The Lipkin–Meshkov–Glick model with 14 fermions: bounds from sums of squares

14 fermions occupy two 14-fold levels a distance 40 apart, in the multiplet of largest quasi-spin. They have the pair-scattering term −(S₊² + S₋²)/2 and a one-body mixing −0.8 S_x. On the 15 states of S = 7, with [S_x, S_y] = iS_z,
H = −S_x² + S_y² − 0.8 S_x + 40 S_z.
Bound the lowest eigenvalue E.

Bounds are rounded outwards (lower ones down, upper ones up). Gaps and percentages come from the printed numbers, unless stated otherwise.

A coherent state along the unit vector n has ⟨S_x²⟩ = 45.5 n_x² + 3.5, so ⟨H⟩ = −45.5 n_x² + 45.5 n_y² − 5.6 n_x + 280 n_z. At n = (0.03, 0, −√0.9991), E ≤ −280.08. At the unrounded minimum the curvatures of ⟨H⟩/S are 27.03 and 53.02, so harmonic fluctuations would lower its −280.083 by (√53.02 − √27.03)²/4, to −281.167 (uncertified). With m the projection on the unrounded best n, the states m = 6 and 5 lie 40.0 and 80.0 above m = 7, and |⟨7|H|5⟩| ≈ 9.54. Mixing m ≥ 5 gives E ≤ −281.203, m ≥ 3 gives E ≤ −281.237 and m ≥ −1 gives E ≤ −281.238.

Berezin–Lieb. H is an integral over coherent-state projectors, which resolve the identity, of a function found by S_x → 8 n_x and S_x² → 8·8.5 n_x² − 4. So E is at least that function's minimum on the sphere. The function is −68 n_x² + 68 n_y² − 6.4 n_x + 320 n_z. Adding 159.8 (n² − 1) and completing squares, E ≥ −159.8 − 3.2²/91.8 − 160²/159.8 ≥ −320.12.

Real squares. Adding 2.67 times the Casimir S_x² + S_y² + S_z² = 56 gives H + 149.52 = 1.67 S_x² + 3.67 S_y² + 2.67 S_z² − 0.8 S_x + 40 S_z. Completing each square, E ≥ −149.52 − 0.4²/1.67 − 20²/2.67 ≥ −299.43. Equality would need the sharp values S_x ≈ 0.240, S_y = 0 and S_z ≈ −7.49, against ΔS_x ΔS_y ≥ |⟨S_z⟩|/2 ≈ 3.745.

Complex squares are positive too, and bring in the commutators:
A = 1.694 S_x − 2.5 iS_y − 0.35, A†A = 2.869636 S_x² + 6.25 S_y² − 1.1858 S_x + 4.235 S_z + 0.1225,
B = 2.694 S_z − 0.1 iS_y + 18.75, B†B = 0.01 S_y² + 7.257636 S_z² − 0.2694 S_x + 101.025 S_z + 351.5625.
With 2.694 times the Casimir,
H + 150.864 = 1.694 S_x² + 3.694 S_y² + 2.694 S_z² − 0.8 S_x + 40 S_z = A†A/1.694 + B†B/2.694 + r S_y² − 0.35²/1.694 − 18.75²/2.694,
where r = 3.694 − 2.5²/1.694 − 0.1²/2.694 ≈ 0.00080 > 0. So E ≥ −150.864 − 0.35²/1.694 − 18.75²/2.694 ≥ −281.44.

Diagonalization gives E ≤ −281.23823, which is about 1.16 below the best coherent state's −280.083. Gaps are shares of that 1.16. The ground state's unrounded moments give ⟨A†A/1.694⟩ ≈ 0.031, ⟨B†B/2.694⟩ ≈ 0.16 and ⟨r S_y²⟩ ≈ 0.0020. The harmonic estimate is too high by 6.1%. The best sums of squares of polynomials of degree d in the spin give these bounds, beside the (uncertified) moments of their dual solutions. Each row has its own certificate, which isn't printed, so d = 1 can beat the rounded squares above.
d | operators | E ≥ | gap | ⟨S_x²⟩ | ⟨S_y²⟩ | ⟨S_z²⟩ | ⟨S_x⟩ | ⟨S_z⟩ | time
1 | 4 | −281.43252 | 17% | 5.18 | 2.36 | 48.46 | 0.20 | −6.96 | 20 ms
2 | 9 | −281.23824 | 0.00086% | 4.89 | 2.50 | 48.61 | 0.20 | −6.97 | 40 ms
exact | – | −281.23824 | – | 4.89 | 2.50 | 48.61 | 0.20 | −6.97 | –

For other spins, with the linear terms multiplied by S/7, the energy, that scale and each method's gap are below. The row S = 7 uses the figures above, and the others unrounded ones.
S | E ≤ | scale | Berezin–Lieb | real squares | d = 1 | d = 2
7/2 | −70.54 | 0.527 | 3696% | 1679% | 36% | ≤0.01%
7 | −281.23 | 1.16 | 3352% | 1568% | 17% | 0.00086%
14 | −1122.75 | 2.42 | 3213% | 1528% | 8.1% | ≤0.01%
28 | −4486.30 | 4.94 | 3140% | 1506% | 4.0% | ≤0.01%